The electron repulsion of 1,2,4-oxadiazole from density matrices under an energy cap

1,2,4-Oxadiazole, C₂H₂N₂O, is the planar ring O–N–CH–N–CH, numbered 1 to 5 in that order. The ring atoms lie on a circle in the yz plane, with z pointing from its centre to O1 and numbers increasing from +z towards +y, and outside bonds are radial. It has O1–N2 = 1.37, N2–C3 = 1.31, C3–N4 = 1.37, N4–C5 = 1.29, C5–O1 = 1.34 and C–H = 1.09 Å. Ĥ is the Coulomb Hamiltonian of 6 π electrons (30 more are frozen) in 5 orbitals: π₁² π₂² π₃² of Hartree–Fock (RHF) in cc-pVDZ, and the 2 virtual π combinations closest to the STO-3G space. Its rounded integrals define a finite-basis problem, not the continuum one. Energies are in mEh, with totals counted from E(RHF) = −260.609 Eh. The Fock levels are π₁ −689 (51% on O1), π₂ −472 (39% on N4), π₃ −408 (44% on N2), π₄ 193 (35% on C5) and π₅ 303. Percentages are uncertified weights of orbitals on atoms and, below, of vectors in excitations i → a of the RHF determinant (only the largest are listed).

ψ is the lowest of 50 ¹A′ states (in Cs), and A is the electron repulsion, Σ1/r_ij over pairs of the 6 active electrons (in Eh). Operators are projected on these states. Enclose ⟨A⟩ in ψ by semidefinite programs over the 190 elements of the one- and two-electron density matrices, given the electron number N, the spin S and an upper bound U on the energy. Bounds are rounded outwards. Widths are taken from the printed bounds; other table entries, intermediate steps and diagnostics use unrounded values.

On the ¹A′ states, verified factorizations give A₋ = 4.68 ≤ A ≤ A₊ = 5.98. Every state has ⟨O†O⟩ ≥ 0 for O ~ aa (D), a†a† (Q) and a†a (G), and ⟨O†O + OO†⟩ ≥ 0 for aaa (T1) and a†aa (T2). For O ~ a†a that keep its spin and spatial symmetry, the eigenstate ψ also obeys 10 Brillouin equations ⟨[Ĥ, O]⟩ = 0 (B) and, being the lowest, stability, ⟨[O†, [Ĥ, O]]⟩ ≥ 0 (St). So ⟨A⟩ lies between the extremes of A over all density matrices that pass these tests and have ⟨Ĥ⟩ ≤ U; no gap is needed. With U = −55.74, from full CI, verified dual solutions give these intervals, whose widths are in units of 0.106, the distance from RHF's 5.056 to the uncertified true 4.950:
conditions | largest block | seconds | energy ≥ | ⟨A⟩ | width
D and occupations ≤ 2 | 15 | 0.19 | −1324 | [3.44, 5.08] | 15
DQ | 15 | 0.28 | −104 | [4.67, 5.03] | 3.4
DQG | 25 | 0.50 | −59.5 | [4.905, 4.981] | 0.72
DQG + B | 25 | 0.50 | −59.5 | [4.915, 4.970] | 0.52
DQG + T1 + T2 | 125 | 5.0 | −55.753 | [4.9483, 4.9526] | 0.041
DQG + T1 + T2 + B | 125 | 5.0 | −55.753 | [4.9490, 4.9519] | 0.027

B removes 28% of the DQG width. It cannot raise the energy bound, since the relaxed set is closed under orbital rotations. T1 and T2 take the distance from that bound to U from 3.76 to 0.013, for which a square-root law predicts a width of 0.076×√(0.013/3.76) ≈ 0.0045; it is 0.0043. Keeping occupations between 0 and 2, DQG + B gives [4.908, 4.971] without D, [4.84, 4.98] without Q and [4.68, 5.00] without G.

On states of this N and S, with the squares O†O sorted by O's spin, the DQG certificates read, with rounded multipliers, A − 4.905 ⪰ 0.00476(U − Ĥ) + squares, whose mean in ψ includes 34% from singlet Q, 33% from singlet G and 16% from triplet G; and 4.981 − A ⪰ 0.00531(U − Ĥ) + squares, whose mean in ψ includes 33% from singlet G, 27% from singlet Q and 23% from triplet G. DQG's extreme one-electron density matrices (uncertified) differ most in:
element | at the minimum | in ψ | at the maximum
π₂–π₄ | −0.039 | 0.016 | 0.062
π₃–π₄ | 0.075 | 0.041 | −0.007
π₁–π₄ | 0.055 | 0.012 | −0.018
π₄ | 0.116 | 0.081 | 0.063
The minimum has |⟨[Ĥ, O]⟩| = 57 for the rotation of π₂ into π₄, and a violated doublet T2 condition, led by a†(π₃) a(π₂) a(π₄). The maximum has |⟨[Ĥ, O]⟩| = 60 for the rotation of π₂ into π₄, and a violated doublet T2 condition, led by a†(π₃) a(π₂) a(π₄).

Looser caps give these intervals, beside the extremes over genuine states under the same cap:
cap U | all ¹A′ states (uncertified) | DQG | DQG + B | DQG + B + St
none | – | [4.66, 5.98] | [4.68, 5.91] | [4.68, 5.37]
0 (RHF) | [4.83, 5.11] | [4.80, 5.11] | [4.83, 5.06] | [4.83, 5.06]
−53.8 (CISD) | [4.925, 4.977] | [4.897, 4.990] | [4.909, 4.976] | [4.909, 4.976]
−55.74 (full CI) | [4.9492, 4.9518] | [4.905, 4.981] | [4.915, 4.970] | [4.915, 4.970]

Under the RHF cap, DQG + B gives a narrower interval than perfect knowledge of which density matrices belong to states would. With no cap, B and St leave 52% of DQG's interval, and B alone 93%. The RHF value, 5.05611, is first excluded by DQ, and DQG + T1 + T2 + B proves that correlation in this space lowers ⟨A⟩ by 0.1042 to 0.1072 Eh.